Quantum Max Cut on a graph with 10 vertices and 18 edges

On 10 qubits, hᵢⱼ = (1 − SWAPᵢⱼ)/2 projects on a singlet. Bound the top eigenvalue λ of Σ hᵢⱼ over the 18 edges 1–2, 1–4, 1–10, 2–3, 2–10, 3–4, 3–5, 4–5, 4–8, 5–6, 5–9, 6–7, 6–10, 7–8, 7–9, 8–9, 8–10, 9–10.

Bounds are rounded outwards (lower ones down, upper ones up). Percentages come from the printed bounds, and the share of λ that the matching achieves is rounded down.

Any state's score bounds λ from below. A maximum cut, {1,3,6,8,9} | {2,4,5,7,10}, misses 2–10, 4–5, 8–9, and scores 15/2 as a product state. Singlets on the matching 1–10, 2–3, 4–8, 5–9, 6–7 leave 1/4 on the other edges, and score 5 + 13/4 = 8.25.

From above, a star of d edges has Σh ≤ (d+1)/2, so the positive parts of 2⟨h⟩ − 1 form a fractional matching. Its dual, yᵢ + yⱼ ≥ 1 with y = 1/2 on every vertex, gives λ ≤ (18 + 5)/2 = 11.5.

Squares of Hermitian operators are nonnegative, and expand by h² = h and {hᵢⱼ, hᵢₖ} = (hᵢⱼ + hᵢₖ − hⱼₖ)/2.
  (2 − (h₁,₂ + h₁,₄ + h₁,₁₀))² = 4 − 2(h₁,₂ + h₁,₄ + h₁,₁₀) − 0.5(h₂,₄ + h₂,₁₀ + h₄,₁₀), weight 13
  (5 − 3(h₁,₂ + h₂,₃) − 2h₂,₁₀)² = 25 − 13.5(h₁,₂ + h₂,₃) − 10h₂,₁₀ − 4.5h₁,₃ − 3(h₁,₁₀ + h₃,₁₀), weight 9
  (9 − 6h₂,₃ − 4(h₃,₄ + h₃,₅))² = 81 − 48h₂,₃ − 36(h₃,₄ + h₃,₅) − 12(h₂,₄ + h₂,₅) − 8h₄,₅, weight 3
  (7 − 4h₁,₄ − 2(h₃,₄ + h₄,₅) − 3h₄,₈)² = 49 − 26h₁,₄ − 15(h₃,₄ + h₄,₅) − 21h₄,₈ − 4(h₁,₃ + h₁,₅) − 6h₁,₈ − 2h₃,₅ − 3(h₃,₈ + h₅,₈), weight 9
  (7 − 3(h₃,₅ + h₅,₆) − 2h₄,₅ − 4h₅,₉)² = 49 − 19.5(h₃,₅ + h₅,₆) − 14h₄,₅ − 24h₅,₉ − 3(h₃,₄ + h₄,₆) − 4.5h₃,₆ − 6(h₃,₉ + h₆,₉) − 4h₄,₉, weight 7
  (2 − (h₅,₆ + h₆,₇ + h₆,₁₀))² = 4 − 2(h₅,₆ + h₆,₇ + h₆,₁₀) − 0.5(h₅,₇ + h₅,₁₀ + h₇,₁₀), weight 64
  (2 − (h₆,₇ + h₇,₈ + h₇,₉))² = 4 − 2(h₆,₇ + h₇,₈ + h₇,₉) − 0.5(h₆,₈ + h₆,₉ + h₈,₉), weight 68
  (6 − 2h₄,₈ − 3(h₇,₈ + h₈,₉ + h₈,₁₀))² = 36 − 11h₄,₈ − 15(h₇,₈ + h₈,₉ + h₈,₁₀) − 3(h₄,₇ + h₄,₉ + h₄,₁₀) − 4.5(h₇,₉ + h₇,₁₀ + h₉,₁₀), weight 7
  (7 − 3(h₅,₉ + h₇,₉ + h₈,₉ + h₉,₁₀))² = 49 − 19.5(h₅,₉ + h₇,₉ + h₈,₉ + h₉,₁₀) − 4.5(h₅,₇ + h₅,₈ + h₅,₁₀ + h₇,₈ + h₇,₁₀ + h₈,₁₀), weight 5
  (7 − 2h₁,₁₀ − h₂,₁₀ − 3(h₆,₁₀ + h₈,₁₀ + h₉,₁₀))² = 49 − 14h₁,₁₀ − 7.5h₂,₁₀ − 19.5(h₆,₁₀ + h₈,₁₀ + h₉,₁₀) − h₁,₂ − 3(h₁,₆ + h₁,₈ + h₁,₉) − 1.5(h₂,₆ + h₂,₈ + h₂,₉) − 4.5(h₆,₈ + h₆,₉ + h₈,₉), weight 7
  (3 − 2(h₁,₂ + h₁,₁₀ + h₂,₁₀))² = 9 − 6(h₁,₂ + h₁,₁₀ + h₂,₁₀), weight 19
The weighted sum is ≥ 0, with constant 13×4 + 9×25 + 3×81 + 9×49 + 7×49 + 64×4 + 68×4 + 7×36 + 5×49 + 7×49 + 19×9 = 2843. Dropping non-edges, each coefficient of −h should reach 265:
  1–2: 13×2 + 9×13.5 + 7×1 + 19×6 = 268.5
  1–4: 13×2 + 9×26 = 260, short by 5
  1–10: 13×2 + 9×3 + 7×14 + 19×6 = 265
  2–3: 9×13.5 + 3×48 = 265.5
  2–10: 13×0.5 + 9×10 + 7×7.5 + 19×6 = 263, short by 2
  3–4: 3×36 + 9×15 + 7×3 = 264, short by 1
  3–5: 3×36 + 9×2 + 7×19.5 = 262.5, short by 2.5
  4–5: 3×8 + 9×15 + 7×14 = 257, short by 8
  4–8: 9×21 + 7×11 = 266
  5–6: 7×19.5 + 64×2 = 264.5, short by 0.5
  5–9: 7×24 + 5×19.5 = 265.5
  6–7: 64×2 + 68×2 = 264, short by 1
  6–10: 64×2 + 7×19.5 = 264.5, short by 0.5
  7–8: 68×2 + 7×15 + 5×4.5 = 263.5, short by 1.5
  7–9: 68×2 + 7×4.5 + 5×19.5 = 265
  8–9: 68×0.5 + 7×15 + 5×19.5 + 7×4.5 = 268
  8–10: 7×15 + 5×4.5 + 7×19.5 = 264, short by 1
  9–10: 7×4.5 + 5×19.5 + 7×19.5 = 265.5
Since h ≤ 1, λ ≤ (2843 + 23)/265 < 10.8151.

Diagonalization certifies 9.9404 ≤ λ ≤ 9.9405. Measured from the lower end, the stars are 16% off and these squares 8.8%. At level k of a hierarchy, a semidefinite program finds the best sum of squares of degree-k polynomials in Paulis or swaps:
  Pauli level 1 (45 moments): λ ≤ 13.6451, 37% off
  swap level 1 (675 moments, 0.1 s): λ ≤ 10.0870, 1.5% off
  Pauli level 2 (675 moments, 0.3 s): λ ≤ 9.9798, 0.40% off

Uncertified ⟨h⟩ at swap level 1 (in brackets, the top eigenstate): 0.64 (0.65) on 1–2, 0.69 (0.70) on 1–4, 0.51 (0.51) on 1–10, 0.79 (0.81) on 2–3, 0.25 (0.16) on 2–10, 0.55 (0.60) on 3–4, 0.48 (0.39) on 3–5, 0.29 (0.22) on 4–5, 0.65 (0.61) on 4–8, 0.62 (0.67) on 5–6, 0.74 (0.77) on 5–9, 0.71 (0.67) on 6–7, 0.61 (0.60) on 6–10, 0.60 (0.62) on 7–8, 0.60 (0.60) on 7–9, 0.18 (0.13) on 8–9, 0.62 (0.68) on 8–10, 0.54 (0.53) on 9–10. The relaxation puts 7.537 on the 21 pairs within {4…10}, where a total spin ≥ 1/2 allows (7 − 1)(7 + 3)/8 = 7.5. That constraint alone gives 10.0811, closing 4% of the gap.

Total spin 5 scores 0. For each lower total spin S, the top eigenvalue, and its bound from swap level 1 with ⟨hS²⟩ = S(S+1)⟨h⟩ imposed:
  S = 4, irrep [9,1], dimension 10 − 1 = 9: 3.363; bound 3.375
  S = 3, irrep [8,2], dimension 45 − 10 = 35: 5.987; bound 6.219
  S = 2, irrep [7,3], dimension 120 − 45 = 75: 7.990; bound 8.268
  S = 1, irrep [6,4], dimension 210 − 120 = 90: 9.250; bound 9.559
  S = 0, irrep [5,5], dimension 252 − 210 = 42: 9.940; bound 10.061
Only S = 0 has a bound reaching λ.

By the printed squares alone, the matching achieves 8.25/10.8151 ≥ 76.2% of λ.